Quenched free energy of a disordered copolymer at an interface

A directed polymer runs through four layers, and at each step stays, with weight x, or moves to an adjacent one. The new monomer gains the weight u in the first two layers or v in the last two. Steps are independently of type A with (x, v) = (6, 2) or B with (x, v) = (2, 1), with probabilities 2/3 and 1/3, and u = 1 throughout. Bound γ = lim ⟨ln Z⟩/N = −βf per step.

Bounds are rounded outwards (lower ones down, upper ones up), as are the least and greatest ratios below. Gaps come from the printed numbers.

The state is the layer. From the old state (row) to the new (column), the transfer matrices are A = [6 1 0 0; 1 6 2 0; 0 1 12 2; 0 0 2 12] and B = [2 1 0 0; 1 2 1 0; 0 1 2 1; 0 0 1 2].

By Jensen, averaging Z itself bounds γ from above: (2/3)A + (1/3)B = [14 3 0 0; 3 14 5 0; 0 3 26 5; 0 0 5 26]/3 has the characteristic polynomial 27λ⁴ − 720λ³ + 6837λ² − 27352λ + 38759 and top eigenvalue 10.4874, so γ ≤ 2.3502. Multiplying each type's matrix by some c > 0 only adds ⟨ln c⟩ to γ, but can improve this annealed bound (Morita). Annealing shifts the types' frequencies to 0.897 and 0.103, and c = (1, 4) counters that. It gives [20 6 0 0; 6 20 8 0; 0 6 32 8; 0 0 8 32]/3, with eigenvalue 13.7719, and subtracting (1/3) ln 4 leaves γ ≤ 2.1606. Such weights on runs of 2, 3 and 4 steps give 2.16025, 2.16023 and 2.16022. From below, ln Z is convex in the entries' logarithms, so each entry may be replaced by its geometric mean: [4.16017 1 0 0; 1 4.16017 1.58740 0; 0 1 6.60385 1.58740; 0 0 1.58740 6.60385] has eigenvalue 8.4017, and γ ≥ 2.1284.

End the product of matrices with the column e = (1, 2, 3, 2), which doesn't change γ. A step M after the k steps W multiplies Z by a weighted mean of the ratios of WMe's components to We's, whatever came earlier. So the mean logarithms of the least and greatest ratio bound γ.
k = 0: Ae = (8, 19, 42, 30): 8 to 15; Be = (4, 8, 10, 7): 10/3 to 4. So (2/3) ln 8 + (1/3) ln(10/3) ≤ γ ≤ (2/3) ln 15 + (1/3) ln 4, or 1.787 ≤ γ ≤ 2.268.
k = 1: AAe = (67, 206, 583, 444): 67/8 to 74/5; ABe = (32, 72, 142, 104): 71/21 to 4; BAe = (35, 88, 133, 102): 35/4 to 102/7; BBe = (16, 30, 35, 24): 24/7 to 4. So (4/9) ln(67/8) + (2/9) ln(71/21) + (2/9) ln(35/4) + (1/9) ln(24/7) ≤ γ ≤ (4/9) ln(74/5) + (1/3) ln 4 + (2/9) ln(102/7), or 1.834 ≤ γ ≤ 2.256.
k = 2: AAAe = (608, 2469, 8090, 6494): 608/67 to 14.627; AABe = (264, 748, 1984, 1532): 3.403 to 264/67; ABAe = (298, 829, 1888, 1490): 149/16 to 745/52; ABBe = (126, 266, 498, 358): 179/52 to 63/16; BAAe = (340, 1062, 1816, 1471): 68/7 to 14.422; BABe = (136, 318, 460, 350): 175/51 to 136/35; BBAe = (158, 344, 456, 337): 79/8 to 337/24; BBBe = (62, 111, 124, 83): 83/24 to 31/8. The unrounded ratios give 1.900 ≤ γ ≤ 2.236.
k = 3: AAAAe = (6117, 31602, 112537, 94108): 10.060 to 14.492; AAABe = (2332, 8720, 27620, 22352): 3.414 to 583/152; AABAe = (2617, 9048, 26465, 21656): 9.912 to 14.136; AABBe = (1022, 2718, 6958, 5292): 3.454 to 511/132; ABAAe = (3102, 10344, 25796, 21284): 10.409 to 14.285; ABABe = (1134, 2964, 6538, 5120): 512/149 to 567/149; ABBAe = (1292, 3134, 6490, 4956): 646/63 to 13.844; ABBBe = (483, 976, 1765, 1244): 622/179 to 23/6; BAAAe = (3685, 13636, 25143, 21078): 737/68 to 14.330; BAABe = (1276, 3744, 6248, 5048): 3.431 to 319/85; BABAe = (1425, 3844, 6095, 4868): 10.477 to 13.909; BABBe = (518, 1156, 1620, 1214): 607/175 to 259/68; BBAAe = (1742, 4280, 6165, 4758): 871/79 to 14.119; BBABe = (590, 1232, 1588, 1160): 3.442 to 295/79; BBBAe = (660, 1302, 1593, 1130): 330/31 to 1130/83; BBBBe = (235, 408, 442, 290): 290/83 to 235/62. The unrounded ratios give 1.968 ≤ γ ≤ 2.217.

Gaps are relative to the plain annealed bound's excess over the last row's midpoint, 0.190.
k | sequences | γ ≥ | γ ≤ | gap | time
3 | 16 | 1.968 | 2.217 | 131% | <0.01 s
4 | 32 | 2.026 | 2.200 | 92% | <0.01 s
5 | 64 | 2.069 | 2.188 | 63% | <0.01 s
6 | 128 | 2.099 | 2.179 | 42% | <0.01 s
7 | 256 | 2.119 | 2.173 | 28% | <0.01 s
8 | 512 | 2.133 | 2.169 | 19% | <0.01 s
10 | 2,048 | 2.148 | 2.164 | 8.4% | 0.01 s
12 | 8,192 | 2.1548 | 2.1619 | 3.7% | 0.04 s
14 | 32,768 | 2.1578 | 2.1610 | 1.7% | 0.1 s
16 | 131,072 | 2.1591 | 2.1606 | 0.79% | 0.7 s
18 | 524,288 | 2.15971 | 2.16037 | 0.35% | 3 s

The periodic chain ABA = [86 62 28 2; 63 108 154 44; 20 112 384 246; 2 28 248 344] grows at 2.1546 per step, below γ. Long pure stretches, with eigenvalues 14.1288 and (5 + √5)/2, give 2.1941, above γ.